An electron in a nanocrystal of cubic symmetry with 32 facets

In nm, the crystal is cut out by x + y + z ≤ 7 and 2x + y + z ≤ 10, with their images under every permutation and sign change of x, y and z. Bound the lowest eigenvalue λ of the continuum −∇² with hard walls, and the confinement energy 38.1λ/m meV for an effective mass of m = 0.25 electron masses.

Bounds are rounded outwards (lower ones down, upper ones up). Gaps, percentages and energies in meV come from the printed bounds.

facet | copies | corners | area | distance from (0, 0, 0) | copies×area/distance
x + y + z = 7 | 8 | (3, 3, 1), (1, 3, 3), (3, 1, 3) | 2√3 | 7√3/3 | 48/7
2x + y + z = 10 | 24 | (5, 0, 0), (10/3, 10/3, 0), (3, 3, 1), (3, 1, 3), (10/3, 0, 10/3) | 11√6/3 | 5√6/3 | 264/5

The volume is 112/3 + 880/3 = 992/3, and a ball of that volume has a lower level (Faber–Krahn), so λ ≥ 0.5363. A trial state that is constant on scaled copies of the surface gives λ ≤ π²Σ(area/distance)/(3×volume) ≈ π²×59.657/(3×330.67), at most 0.5936.

The section at height z or −z has the area S = 200/3 − 40z/3 + 2z²/3 for 0 ≤ z ≤ 1, 66 − 12z for 1 ≤ z ≤ 3, 40z − 10z² for 3 ≤ z ≤ 10/3 and 200 − 80z + 8z² for 10/3 ≤ z ≤ 5. By Faber–Krahn in the plane it costs at least V = (2.4048255…)²π/S, so the lowest level of −f″ + Vf is a lower bound. With each slab's least V, integrate −f″ + Vf = 0.487f downwards from f(5) = 0:

down to z | largest S | V ≥ | −f′/f
4.75 | 0.5000 | 36.3 | 6.62
4.5 | 2.000 | 9.08 | 3.51
4.25 | 4.500 | 4.03 | 2.38
4 | 8.000 | 2.27 | 1.79
3.75 | 12.50 | 1.45 | 1.41
3.5 | 18.00 | 1.00 | 1.14
3.25 | 24.38 | 0.745 | 0.937
3 | 30.00 | 0.605 | 0.783
2.75 | 33.00 | 0.550 | 0.668
2.5 | 36.00 | 0.504 | 0.576
2.25 | 39.00 | 0.465 | 0.499
2 | 42.00 | 0.432 | 0.431
1.75 | 45.00 | 0.403 | 0.370
1.5 | 48.00 | 0.378 | 0.314
1.25 | 51.00 | 0.356 | 0.260
1 | 54.00 | 0.336 | 0.209
0.75 | 57.04 | 0.318 | 0.158
0.5 | 60.17 | 0.301 | 0.107
0.25 | 63.38 | 0.286 | 0.055
0 | 66.67 | 0.272 | 0.0014

With no node and f still growing at the middle, λ ≥ 0.487. Among states even under x → −x, y → −y and z → −z, Liu's Crouzeix–Raviart bound (10264 faces) puts the first two levels above 0.522 and 1.54. Given the second, Lehmann–Goerisch turns each Ritz upper bound into a lower one, here with polynomials on 70 tetrahedra:

degree | functions | lower | upper | gap/upper | time
2 | 97 | 0.543 | 0.556 | 2.3% | 20 ms
3 | 322 | 0.54762 | 0.54819 | 0.10% | 40 ms
4 | 758 | 0.54780 | 0.54796 | 0.029% | 0.1 s
6 | 2543 | 0.547862 | 0.547891 | 0.0053% | 0.5 s

With 0.547862 ≤ λ ≤ 0.547891, the energy is 83.4941 to 83.4986 meV, of which Faber–Krahn proves 98% and the slices 89%. The lowest level that is odd under x → −x lies in [1.11845, 1.11890], by the same method, so it is 86.953 to 87.027 meV higher.